Three qubits on a triangle with XY exchange, and one mode with rotating-wave coupling

With Pauli matrices X, Y, Z and an untruncated oscillator a, in units of a's quantum,
H = Z₁ + Z₂ + Z₃ − 0.25(X₁X₂ + Y₁Y₂ + X₁X₃ + Y₁Y₃ + X₂X₃ + Y₂Y₃) + a†a + [(0.4(X₁ + X₂ + X₃) − 0.4i(Y₁ + Y₂ + Y₃))a† + h.c.].
Bound the ground energy E from below, by sums of squares and by constraints on the ground state's moments.

Bounds are rounded outwards (lower ones down, upper ones up). Gaps and percentages come from the printed numbers, unless stated otherwise.

H is real and commutes with Z₁Z₂Z₃(−1)^(a†a) and permutations of the qubits. A Ritz state with up to 2 quanta gives E ≤ −3.38564, which is S ≈ 0.386 below the uncoupled level at −3.000. Dropping the square A†A with A = 0.4(X₁ + X₂ + X₃) − 0.4i(Y₁ + Y₂ + Y₃) + a leaves −0.96 + 0.68(Z₁ + Z₂ + Z₃) − 0.57(X₁X₂ + Y₁Y₂ + X₁X₃ + Y₁Y₃ + X₂X₃ + Y₂Y₃), so E ≥ −3.9200, a gap of 1.4 S.

Any other squares A†A may be dropped too, if what remains acts on the qubits alone. Letting A combine a, a† and qubit operators of the same symmetry gives −3.5984, closing 60% of that gap. Further terms in A, the best pair first, with the runners-up in brackets:
Z₁Z₂Z₃a and Z₁Z₂Z₃a†: −3.3973, 98% closed (in their place, the pair with (Z₁Z₂a + Z₁Z₃a + Z₂Z₃a) would reach about −3.4040 and that with (X₁X₂a + X₁X₃a + X₂X₃a) −3.5046).

Pruned and rounded, such a certificate is H = R + Σ Qᵢⱼvᵢ†vⱼ, with Q positive semidefinite and given by its lower triangle:
v = (X₁ + X₂ + X₃, i(Y₁ + Y₂ + Y₃), i(Y₁Z₂ + Z₁Y₂ + Y₁Z₃ + Z₁Y₃ + Y₂Z₃ + Z₂Y₃), X₁Z₂Z₃ + Z₁X₂Z₃ + Z₁Z₂X₃, i(Y₁Z₂Z₃ + Z₁Y₂Z₃ + Z₁Z₂Y₃), a, a†, Z₁Z₂Z₃a, Z₁Z₂Z₃a†),
Q = [0.101; −0.084, 0.078; −0.016, 0.007, 0.01; −0.006, 0.022, −0.016, 0.101; 0.022, −0.029, 0.007, −0.084, 0.078; 0.201, −0.177, −0.023, 0.001, 0.023, 0.439; 0.041, −0.019, −0.023, 0.041, −0.019, 0.06, 0.061; −0.001, −0.023, 0.023, −0.201, 0.177, −0.06, −0.06, 0.439; 0.041, −0.019, −0.023, 0.041, −0.019, 0.06, 0.06, −0.06, 0.061].
Expanding reproduces H's terms with oscillators, here up to adjoints and relabelling:
X₁a: 0.201 + 0.041 + 0.177 − 0.019 = 0.4
iY₁a: 0.177 − 0.019 + 0.201 + 0.041 = 0.4
a†a: 0.439 + 0.061 + 0.439 + 0.061 = 1
X₁Z₂a: 0.023 − 0.023 = 0
iY₁Z₂a: 0.023 − 0.023 = 0
X₁Z₂Z₃a: −0.023 − 0.019 + 0.001 + 0.041 = 0
iY₁Z₂Z₃a: 0.001 + 0.041 − 0.023 − 0.019 = 0
a²: 0.06 − 0.06 = 0
Z₁Z₂Z₃a²: 0.06 − 0.06 = 0
Z₁Z₂Z₃a†a: −2·0.06 + 2·0.06 = 0
What remains is R = −1.256 + 0.608(Z₁ + Z₂ + Z₃) − 0.564(X₁X₂ + Y₁Y₂ + X₁X₃ + Y₁Y₃ + X₂X₃ + Y₂Y₃) − 0.078(Z₁Z₂ + Z₁Z₃ + Z₂Z₃) − 0.116(X₁X₂Z₃ + X₁Z₂X₃ + Y₁Y₂Z₃ + Y₁Z₂Y₃ + Z₁X₂X₃ + Z₁Y₂Y₃) + 0.144Z₁Z₂Z₃, whose lowest eigenvalue gives E ≥ −3.458. This short version closes 86% of the first gap.

Allowing every A that is linear in the oscillator is the same as minimizing ⟨H⟩ over moments of degree 2 with all ⟨A†A⟩ ≥ 0, and gives −3.3973. An eigenstate also has ⟨[H, O]⟩ = 0, which that optimum violates. Of the most violated cases, these four gain most, with shares from unrounded bounds:
[H, X₁a] = −0.4 − 0.4Z₁ − 0.4(X₁X₂ + X₁X₃) + 0.4i(X₁Y₂ + X₁Y₃) − X₁a + 2iY₁a + 0.5i(Z₁Y₂a + Z₁Y₃a) + 0.8(Z₁a² − Z₁a†a) has the mean 0.0093. Imposed alone, it closes under 1% of what is left.
[H, iY₁a] = −0.4 − 0.4Z₁ − 0.4i(Y₁X₂ + Y₁X₃) − 0.4(Y₁Y₂ + Y₁Y₃) + 2X₁a − iY₁a + 0.5(Z₁X₂a + Z₁X₃a) − 0.8(Z₁a² + Z₁a†a) has the mean 0.0093. Imposed alone, it closes under 1% of what is left.
[H, X₁Z₂Z₃a] = −0.4Z₂Z₃ + 0.4(X₁X₂Z₃ + X₁Z₂X₃ − Z₁Z₂Z₃) − 0.4i(X₁Y₂Z₃ + X₁Z₂Y₃) + 0.5i(Y₂Z₃a + Z₂Y₃a) − X₁Z₂Z₃a + 2iY₁Z₂Z₃a − 0.8(X₁X₂Z₃a² − X₁X₂Z₃a†a + X₁Z₂X₃a² − X₁Z₂X₃a†a − Z₁Z₂Z₃a² + Z₁Z₂Z₃a†a) − 0.8i(X₁Y₂Z₃a² + X₁Y₂Z₃a†a + X₁Z₂Y₃a² + X₁Z₂Y₃a†a) has the mean −0.0093. Imposed alone, it closes under 1% of what is left.
[H, iY₁Z₂Z₃a] = −0.4Z₂Z₃ + 0.4i(Y₁X₂Z₃ + Y₁Z₂X₃) + 0.4(Y₁Y₂Z₃ + Y₁Z₂Y₃ − Z₁Z₂Z₃) + 0.5(X₂Z₃a + Z₂X₃a) + 2X₁Z₂Z₃a − iY₁Z₂Z₃a − 0.8i(Y₁X₂Z₃a² − Y₁X₂Z₃a†a + Y₁Z₂X₃a² − Y₁Z₂X₃a†a) + 0.8(Y₁Y₂Z₃a² + Y₁Y₂Z₃a†a + Y₁Z₂Y₃a² + Y₁Z₂Y₃a†a − Z₁Z₂Z₃a² − Z₁Z₂Z₃a†a) has the mean −0.0093. Imposed alone, it closes under 1% of what is left.
A ground state has ⟨O†[H, O]⟩ ≥ 0 as well, since O cannot lower its energy. One case limits the fourth moment:
O = a²: ⟨0.8(X₁a†²a + X₂a†²a + X₃a†²a) − 0.8i(Y₁a†²a + Y₂a†²a + Y₃a†²a) + 2a†²a²⟩ ≤ 0.

In the table O runs over the products whose commutator fits the degree, and ⟨Oᵢ†[H, Oⱼ]⟩ is a positive matrix. A row keeps the bound from a subset of its constraints if that came out higher.
constraints | moments | lower bound | gap/S | time
degree 2: squares | 35 | −3.3973 | 0.030 | 10 ms
and [H, O] | 35 | −3.3971 | 0.030 | 20 ms
and O†[H, O] | 35 | −3.3971 | 0.030 | 0.1 s
degree 4: squares alone | 83 | −3.3973 | 0.030 | 80 ms
and O†[H, O] for O = a² | 83 | −3.3903 | 0.012 | 70 ms
and [H, O] | 83 | −3.38577 | 3.4e-4 | 80 ms
and O†[H, O] | 83 | −3.38577* | 3.4e-4 | 1 s
*Proved, but the solver was too inaccurate to tell whether these constraints give more.
Squares of degree 4 alone gain nothing, as their quartic terms cannot cancel. The solver's residuals are bounded with the ground state's ‖aᵏψ‖ ≤ 2.4ᵏ, which follows from taking those powers for O. Maximizing ⟨H⟩ under the last row's constraints gives E ≤ −3.373 with no trial state.

With ⟨H⟩ held below the Ritz bound, the sixth row encloses these moments of the equal mixture of ground states:
moment | first row's optimum (uncertified) | proved
⟨Z₁⟩ | −0.598 | [−0.67, −0.61]
⟨X₁X₂⟩ | 0.374 | [0.33, 0.37]
⟨Y₁Y₂⟩ | 0.374 | [0.33, 0.37]
⟨X₁a⟩ | −0.381 | [−0.36, −0.28]
⟨iY₁a⟩ | −0.381 | [−0.36, −0.28]
⟨a²⟩ | within 1e-4 of 0 | [−0.02, 0.02]
⟨a†a⟩ | 0.786 | [0.49, 0.72]